Dicke model of 5 + 1 qubits with a diamagnetic term and a direct dipole coupling

Qubits with Pauli matrices X, Y, Z form groups of N = 5 and 1, and Σₛ sums over group s. They couple to an untruncated mode through q = a + a† and yₛ = ΣₛXᵢ/√Nₛ. In units of a's quantum,
H = a†a + 0.25Σ₁Zᵢ + 0.75Σ₂Zᵢ + 0.25q² + 0.5qy₁ + 0.2qy₂ − 0.25y₁².
Enclose the ground energy E over all spin sectors, and ⟨q²⟩.

Bounds are rounded outwards (lower ones down, upper ones up), and product states' energies are rounded up. Gaps come from the printed numbers.

With |A|² = A†A, a†a = |a − a†|²/4 + q²/4 − 1/2, so the commuting coordinates x = (q, y₁, y₂) have the potential xᵀKx/4, with K = [2, 1, 0.4; 1, −1, 0; 0.4, 0, 0]. The qubits' splittings are Δ = 0.5, 1.5. If each group were an oscillator (Holstein–Primakoff), the squared frequencies would be the eigenvalues of diag(1, 0.5, 1.5)(K + diag(0, 0.5, 1.5)), so z³ − 4z² + 2.6975z + 2.19 = 0 and z ≈ −0.461, 1.76, 2.70. A negative root means that ⟨X⟩ = 0 is unstable at large N, so there is no estimate. A product state with ⟨X⟩ = 0.926, 0.279, and each mode in its best Gaussian state, gives E ≤ −2.6877. Ritz's method on 372 permutation-symmetric states about ⟨X⟩ = 0 gives E ≤ −2.7211, a gain of C ≈ 0.0334.

From below, subtract |A|²/4 for one operator A on each mode and each qubit, as if the ground state were a Gaussian in x.
For a: A = (a − a†) + 1.39q + 0.71y₁ + 0.14y₂. Its commutator leaves (1.39 − 1)/2 = 0.195.
For a qubit of group 1: A = −icY + 1.24(X − y₁/√5) + (0.17q + 0.15y₁ − 0.02y₂)/√5. Its own X has the weight 1.24 + (0.15 − 1.24)/5 = 1.022, so c = 0.5/1.022 ≈ 0.48924 makes the commutator supply 0.25Z. In the sum over the group, Σ(X − y/√N)² = N − y² and its cross terms cancel, so the group costs 5(c² + 1.24²)/4 ≤ 2.2212.
For the single qubit: A = −icY + 0.16q − 0.08y₁ + 1.25y₂, with c = 1.5/1.25. Adding 1.27²(y₂² − 1)/4 = 0 makes its cost (c² + 1.27²)/4 ≤ 0.7633.
Let W's rows be the linear forms in x that end each A. What is left of K is
K + diag(0, 1.24², 1.27²) − WᵀW = [0.0134, 0.0004, 0.0088; 0.0004, 0.0046, 0.0036; 0.0088, 0.0036, 0.0304].
That is positive semidefinite, with the nonzero pivots 0.013, 0.0046, 0.022, so E ≥ 0.195 − 2.2212 − 0.7633 = −2.7895.

With more digits, and with parts of W left out:
restriction | lower bound | gap/C | time
no x in the mode's A (adiabatic) | −3.403 | 20 | 9 ms
W diagonal | −3.531 | 24 | 9 ms
no q in the qubits' A | −2.787 | 2.0 | 9 ms
no y in the mode's A | −3.234 | 15 | 9 ms
no restriction | −2.7718 | 1.5 | 10 ms

Re-optimized squares give H + 0.05q² ≥ −2.6846 and H − 0.05q² ≥ −2.874. Subtracting E ≤ −2.7211 and dividing shows 0.73 ≤ ⟨q²⟩ ≤ 3.058 in the ground state, where a's vacuum has 1.

With one thing changed, and C taken afresh in each row:
change | product state's ⟨X⟩ | its energy | oscillator estimate | E | gap/C
mode–qubit couplings × 0.25 | 0.799, 0.015 | −2.207 | unstable | [−2.291, −2.265] | 0.45
× 0.5 | 0.842, 0.063 | −2.288 | unstable | [−2.374, −2.341] | 0.62
× 0.75 | 0.889, 0.152 | −2.441 | unstable | [−2.528, −2.485] | 0.98
× 1.5 | 0.97, 0.585 | −3.519 | unstable | [−3.596, −3.543] | 2.2
× 2 | 0.987, 0.803 | −4.860 | unstable | [−4.924, −4.876] | 3.0
each N × 4 | 0.941, 0.284 | −11.276 | unstable | [−11.344, −11.294] | 2.8
each N × 20 | 0.944, 0.284 | −57.099 | unstable | [−57.164, −57.116] | 2.8